Casimir bounds for Mn₆ as a doubly bridged pair of triangles

Sites 1, 6 are Mn⁴⁺ (s = 3/2); sites 2, 3, 4, 5 are Mn³⁺ (s = 2). H = Σ J Sᵢ·Sⱼ over 8 bonds (model values, cm⁻¹):
J = 60 on 1–2, 1–3, 4–6, 5–6
J = 12 on 2–5, 3–4
J = 4 on 2–3, 4–5
Bound E₀, the lowest of its 10,000 energies, by splitting H into solvable pieces.

Bounds are rounded outwards (lower ones down, upper ones up). Gaps, the slack and its shares come from the printed numbers.

If H is a sum of pieces, E₀ is at least the sum of their lowest eigenvalues. S(A) sums the spins on the sites A, so S(A)² = Σ s(s+1) + 2Σ Sᵢ·Sⱼ. Two such spins of sizes a and b, coupled to c (written a ⊗ b → c), have S(A)·S(B) = [c(c+1) − a(a+1) − b(b+1)]/2. Images are under the 4 symmetries generated by (2 3)(4 5) and (1 6)(2 4)(3 5).

Minimizing each bond, E₀ ≥ −4×60×(3/2)×(2 + 1) − 2×4×2×(2 + 1) − 2×12×2×(2 + 1) = −1272. That would need S₂·S(1,3,5) = −4.5 − 2×6 = −16.5, below its minimum −13.

A star is a site with some of its neighbours. A linear program shares the couplings among stars:
  2 S₂·S(1,3,5) ≥ −2×2×(11/2 + 1) = −26; likewise S₃·S(1,2,4), S₄·S(3,5,6) and S₅·S(2,4,6)
  54 S₁·S(2,3) ≥ −54×(3/2)×(4 + 1) = −405; likewise S₆·S(4,5)
  4 S₂·S(1,5) ≥ −4×2×(7/2 + 1) = −36; likewise S₃·S(1,4), S₄·S(3,6) and S₅·S(2,6)
Pairs in several pieces get their full J: 54 + 4 + 2 = 60 on 1–2; 2×2 = 4 on 2–3; 2×4 + 2×2 = 12 on 2–5 (and pairs equivalent by symmetry). So E₀ ≥ −4×26 − 2×405 − 4×36 = −1058. No weights do better: ⟨Sᵢ·Sⱼ⟩ = −3.75 on 1–2, 1–3, 4–6, 5–6; −4 on 2–3, 4–5; −5.25 on 2–5, 3–4 obeys all such inequalities at this energy. But it makes S(1,2,3)² = 15.75 + 2×(−2×3.75 − 4) = −7.25, below its minimum 0.75.

Adding triangles:
  50 S₁·S(2,3) ≥ −50×(3/2)×(4 + 1) = −375; likewise S₆·S(4,5)
  2 S(1,2,3)² ≥ 2×(1/2)×(3/2) = 1.5; likewise S(4,5,6)²
  6 S₂·S(1,5) ≥ −6×2×(7/2 + 1) = −54; likewise S₃·S(1,4), S₄·S(3,6) and S₅·S(2,6)
Pairs in several pieces get their full J: 50 + 6 + 4 = 60 on 1–2; 2×6 = 12 on 2–5 (and pairs equivalent by symmetry). Subtract the squares' s(s+1) terms, 4×3.75 + 8×6 = 63. So E₀ ≥ −2×375 + 2×1.5 − 4×54 − 63 = −1026. Bicliques such as S(2,4)·S(3,5) gain nothing.

S(A)², S(B)² and S(A)·S(B) commute, so mixed pieces are solvable too, bonded or not:
  54 S₁·S(2,3) + 2 S(2,3)² is least at 3/2 ⊗ 4 → 5/2: 54×(−7.5) + 2×20 = −365 [2 images]
  6 S₂·S(1,5) ≥ −6×2×(7/2 + 1) = −54; likewise S₃·S(1,4), S₄·S(3,6) and S₅·S(2,6)
Pairs in several pieces get their full J: 54 + 6 = 60 on 1–2; 2×6 = 12 on 2–5 (and pairs equivalent by symmetry). Subtract the squares' s(s+1) terms, 8×6 = 48. So E₀ ≥ −2×365 − 4×54 − 48 = −994.

Any state's mean energy bounds E₀ from above. A collinear state with 2, 3, 6 down frustrates 2–3, 4–5 and gives −4×180 − 2×48 + 2×16 = −784. In a coupled state Sᵢ acts as gᵢS(A) (projection theorem), with g = 1 at first. Joining A to B adds the energy K times the product S(A)·S(B), where K = Σ J gᵢgⱼ over the bonds between them:
  Align S(2,3) to 4: g = 1/2, inner bonds 4×4 = 16.
  Align S(4,5) to 4: g = 1/2, inner bonds 4×4 = 16.
  S(4,5) with S₆, 4 ⊗ 3/2 → 5/2: product (8.75 − 20 − 3.75)/2 = −7.5, K = 2×60×(1/2) = 60, energy −450; g scales by (20 − 7.5)/8.75 = 10/7 and −3/7.
  S₁ with S(4,5,6), 3/2 ⊗ 5/2 → 4: product (20 − 3.75 − 8.75)/2 = 3.75, K = 0, energy 0; g scales by (3.75 + 3.75)/20 = 3/8 and 5/8.
  S(1,4,5,6) with S(2,3), 4 ⊗ 4 → 0: product (0 − 20 − 20)/2 = −20, K = 2×60×(3/8)×(1/2) + 2×12×(25/56)×(1/2) = 195/7, energy −3900/7.
So E₀ ≤ 2×16 − 450 − 3900/7 = −6826/7, with S = 0.

method | certified E₀ | relative gap to −978.71
8 bonds | ≥ −1272.00 | 30%
+ 18 stars | ≥ −1058.00 | 8.1%
+ 2 triangles | ≥ −1026.00 | 4.8%
+ 1 biclique | ≥ −1026.00 | 4.8%
6 pieces as above | ≥ −994.00 | 1.6%
SDP, ⟨O†O⟩ ≥ 0 for O linear in the spins (6 moments, <0.1 s) | ≥ −1234.42 | 26%
SDP, O quadratic (45 moments, <0.1 s) | ≥ −979.67 | 0.098%
collinear | ≤ −784.00 | 20%
coupled | ≤ −975.14 | 0.36%
diagonalization (blocks ≤ 216, 0.1 s) | −978.72 to −978.71 | 0

Uncertified ⟨Sᵢ·Sⱼ⟩, averaged over images, in the ground state (coupled state in brackets): −3.74 (−3.75) on 1–2, 3.93 (4.00) on 2–3, −4.73 (−4.46) on 2–5. The last split's slack, −978.71 + 994 = 15.29, divides among its pieces by how far their means in that state (from unrounded correlations) exceed their minima:
piece | mean | minimum | share with images
6 S₂·S(1,5) | −50.8 | −54 | 84%
54 S₁·S(2,3) + 2 S(2,3)² | −363.76 | −365 | 16%

Diagonalization finds S = 0 for the ground state. It puts other total spins, led by 1, above −967.08, so at least 11.63 cm⁻¹ higher.